C–D stretches of methyl glyoxylate, deuterated, with 3 quanta

In methyl glyoxylate (SMILES COC(=O)C=O), with the dihedrals O(terminal)–C–C–O near 180° and O–C–O–C near 0°, take 3 C–D bonds that share their C atom (with D in place of H), namely those of the CD₃ group, and no other motion. With Δrᵢ a bond's extension and Morse parameters a = (1.92, 1.94, 1.94) Å⁻¹, let xᵢ = aᵢΔrᵢ ∈ ℝ, pᵢ = −i∂/∂xᵢ and yᵢ = 1 − exp(−xᵢ). Masses, angles and B3LYP/def2-SVP force constants, rounded, give in cm⁻¹

H = 36p₁² + 36.8(p₂² + p₃²) − 3.66(p₁p₂ + p₁p₃) − 3.37p₂p₃ + 37500y₁² + 35600(y₂² + y₃²) + 260(y₁y₂ + y₁y₃) + 380y₂y₃.

With eigenvalues E₀ ≤ E₁ ≤ … counted by multiplicity, enclose the cluster E₁₀ to E₁₉, in which the bonds share 3 quanta. All claims are about this model, not about experiment.

Bounds, including derived ones and the highest Ritz value, are rounded outwards (lower ones down, upper ones up), and the fraction paid for each cross term is rounded up. Percentages come from the printed numbers.

Uncoupled, the Morse levels are 2323.790(v + ½) − 36(v + ½)² for bond 1 and 2289.175(v + ½) − 36.8(v + ½)² for bonds 2, 3. In products of those states the cluster's diagonal energies are 9964.0 for |300⟩; 10072.4 for |210⟩, |201⟩; 10034.7 for |120⟩, |102⟩; 10108.7 for |111⟩; 9850.8 for |030⟩, |003⟩; 9998.8 for |021⟩, |012⟩. Moving one quantum gives elements such as ⟨300|H|210⟩ = −84.6, ⟨210|H|201⟩ = −44.1, ⟨210|H|120⟩ = −97.6, ⟨210|H|111⟩ = −70.8 and ⟨120|H|111⟩ = −60.7; for harmonic bonds 1 and 2 with a single quantum it would be −1.83·31.68 + 130/31.68 = −53.9, where 31.68 is the geometric mean of √(37500/36) and √(35600/36.8). The eigenvalues of this block are the usual local-mode estimate, and are not bounds.

To count levels, pay for each cross term out of its two squares (2|ab| ≤ a² + b²). That leaves (0.898, 0.903, 0.903) of the pᵢ² terms and (0.992, 0.99, 0.99) of the yᵢ² terms, so H is at least a sum of Morse oscillators with levels 2193.264(v + ½) − 32.328(v + ½)² for bond 1 and 2164.414(v + ½) − 33.2304(v + ½)² for bonds 2, 3. It gives E₁₀ ≥ 9330.8, which is 381 too low. But it has just 20 states with at most 3 quanta, and the lowest of the others, |004⟩, proves E₂₀ ≥ 11229.3.

That is 1011 above the highest Ritz value in those 20 products, 10218.71, so Temple's inequality, with that Ritz vector's variance, gives E₁₉ ≥ 10195.23. For the other levels it would divide by spacings inside the cluster. Lehmann's method needs only the outer gap: if (H − λ)(H − 11229.3) is negative on a j-dimensional space, then E_(20−j) > λ. The table gives the distance between Lehmann's and Ritz's bounds before rounding (but with their floating-point margins), for three levels and for the widest in the cluster, which is also given relative to the cluster's spread of 502.

quanta in the basis | functions | E₀ | E₁₀ | E₁₉ | widest | widest/spread | time
≤ 3 | 20 | 0.0066 | 42 | 23 | 42 | 8.4% | 80 ms
≤ 5 | 56 | 7.8×10⁻⁵ | 5.8 | 2.5 | 5.8 | 1.2% | 100 ms
≤ 7 | 120 | 1.6×10⁻⁶ | 0.068 | 0.044 | 0.068 | 0.014% | 300 ms
≤ 9 | 220 | 8.9×10⁻⁷ | 0.0017 | 0.00092 | 0.0017 | 0.00034% | 1.1 s

The best enclosures are 3421.46964 ≤ E₀ ≤ 3421.46965 and the following. The last column is the Ritz state's weight on products with all quanta in one bond, uncertified.

level | enclosure | block's eigenvalue | which is | weight
E₁₀ | [9711.5311, 9711.5329] | 9723.22 | too high | 0.36
E₁₁ | [9779.8271, 9779.8284] | 9788.88 | too high | 0.74
E₁₂ | [9839.8954, 9839.8969] | 9849.61 | too high | 0.60
E₁₃ | [9925.6093, 9925.6107] | 9933.20 | too high | 0.48
E₁₄ | [9994.2226, 9994.2239] | 10001.86 | too high | 0.18
E₁₅ | [10006.1323, 10006.1335] | 10013.64 | too high | 0.37
E₁₆ | [10097.2125, 10097.2135] | 10101.89 | too high | 0.07
E₁₇ | [10157.4012, 10157.4023] | 10162.27 | too high | 0.12
E₁₈ | [10188.5961, 10188.5970] | 10193.32 | too high | 0.01
E₁₉ | [10213.1876, 10213.1886] | 10218.14 | too high | 0.07

The same calculation encloses the lower clusters. The lowest 3 levels of a cluster span [168.43, 168.44] with 1 quantum, [148.71, 148.72] with 2 and [128.36, 128.37] with 3. So for these C–D bonds the span provably shrinks from 1 to 3 quanta.

Gaps and ratios use the printed bounds unless stated. Intermediate decimals and uncertified values are each rounded from full precision.